Two electrons in a tilted box with two barriers, in one dimension

Two electrons (ħ = m = 1) move in the continuum between hard walls at x = ±3, in the potential v(x) = 0.5χ[−1.25, −0.75] + 0.1x + χ[0.75, 1.25], where χ is 1 on its interval and 0 elsewhere. They have the softened Coulomb repulsion w(r) = 1/√(r² + 0.0625). E is the lowest singlet, and E′ the lowest triplet.

Bounds, including those on w, one-electron levels and Onsager's cost, are rounded outwards (lower ones down, upper ones up). Gaps come from the printed numbers.

The lowest one-electron levels are:
orbital | free wavenumber | energy to first order in v | certified at least
1 | (1/6)π | 0.137 + 0.187 | 0.250
2 | (1/3)π | 0.548 + 0.185 | 0.734
3 | (1/2)π | 1.234 + 0.012 | 1.266
4 | (2/3)π | 2.193 + 0.177 | 2.367
Dropping w gives E ≥ 2 × 0.250 = 0.500, and w ≥ w(6) ≥ 0.166 raises that to 0.666.

Onsager: w is positive definite, so the two electrons with countercharges 0.5 and 0.4 at −1.5 and 1 have energy ≥ 0, self-terms included. In place of their repulsion, v gains 0.5w(|x + 1.5|) + 0.4w(|x − 1|), at a cost of ½(2 + 0.5² + 0.4²)w(0) + 0.2w(2.5) ≤ 4.900. The new levels give E ≥ 2 × 1.273 − 4.900 = −2.354, worse than dropping w.

A preliminary trial state gives E ≤ 1.41. Bazley's inequality w ≥ P[P(w + c)⁻¹P]⁻¹P − c holds for any projection P and shift c > 0. If P keeps the orbital products with energy under the cutoff 1.41 + c, all others stay at or above 1.41, and a finite matrix gives the bound. For the orbitals (1,1) alone, ⟨w⟩ ≈ 1.426 would become 1/0.6631 − 0.5 ≈ 1.008 at c = 0.5. The cutoff 1.91 keeps (1,1), (1,2), (1,3) and (2,2), where 1/(w + 0.5) ≈ [[0.663, 0.077, −0.121, −0.174], [0.077, 0.677, −0.207, −0.069], [−0.121, −0.207, 0.791, 0.190], [−0.174, −0.069, 0.190, 0.832]]. From unrounded entries and orbital energies, H becomes [[1.627, −0.110, 0.148, 0.296], [−0.110, 2.100, 0.400, 0.020], [0.148, 0.400, 2.473, −0.269], [0.296, 0.020, −0.269, 2.297]], which gives 1.391. The final trial state's main configurations in the first eight orbitals have these uncertified weights.
orbitals | energy | in that matrix's lowest state | in the final trial state
(1,1) | 2 × 0.250 = 0.500 | 0.6612 | 0.5973
(2,2) | 2 × 0.734 = 1.468 | 0.1355 | 0.1562
(1,3) | 0.250 + 1.266 = 1.516 | 0.1026 | 0.1229
(1,2) | 0.250 + 0.734 = 0.984 | 0.1007 | 0.1157
(2,3) | 0.734 + 1.266 = 2.000 | left out | 0.0028
(3,3) | 2 × 1.266 = 2.532 | left out | 0.0020
(1,4) | 0.250 + 2.367 = 2.617 | left out | 0.0018
all others | – | under 0.0005 | 0.0013

Rayleigh–Ritz gives upper bounds, and gaps are relative to w's effect, 0.908.
c | cutoff | states | lower | upper | gap | time
0.5 | 1.91 | 4 | 1.391 | 1.424 | 3.6% | 30 ms
3 | 4.41 | 11 | 1.4050 | 1.4115 | 0.72% | 30 ms
10 | 11.41 | 30 | 1.40724 | 1.40804 | 0.088% | 30 ms
30 | 31.41 | 87 | 1.407546 | 1.407639 | 0.010% | 50 ms
So 1.407546 ≤ E ≤ 1.407639. The trial state has ⟨w⟩ ≈ 0.556 and largest natural occupations 1.578, 0.395, 0.026, 0.001.

The same method encloses the other state.
state | bound without w | main orbitals and weight | lower | upper | minus E
lowest triplet | 0.984 | (1,2), 95% | 1.467724 | 1.467760 | [0.060085, 0.060214]

Other repulsions give:
w | E | E′ − E
0.1/√(r² + 0.0625) | [0.63821, 0.63825] | [0.40044, 0.40051]
0.25/√(r² + 0.0625) | [0.82046, 0.82053] | [0.29544, 0.29555]
0.5/√(r² + 0.0625) | [1.06661, 1.06672] | [0.17245, 0.17260]
1.5/√(r² + 0.0625) | [1.65393, 1.65400] | [0.02365, 0.02376]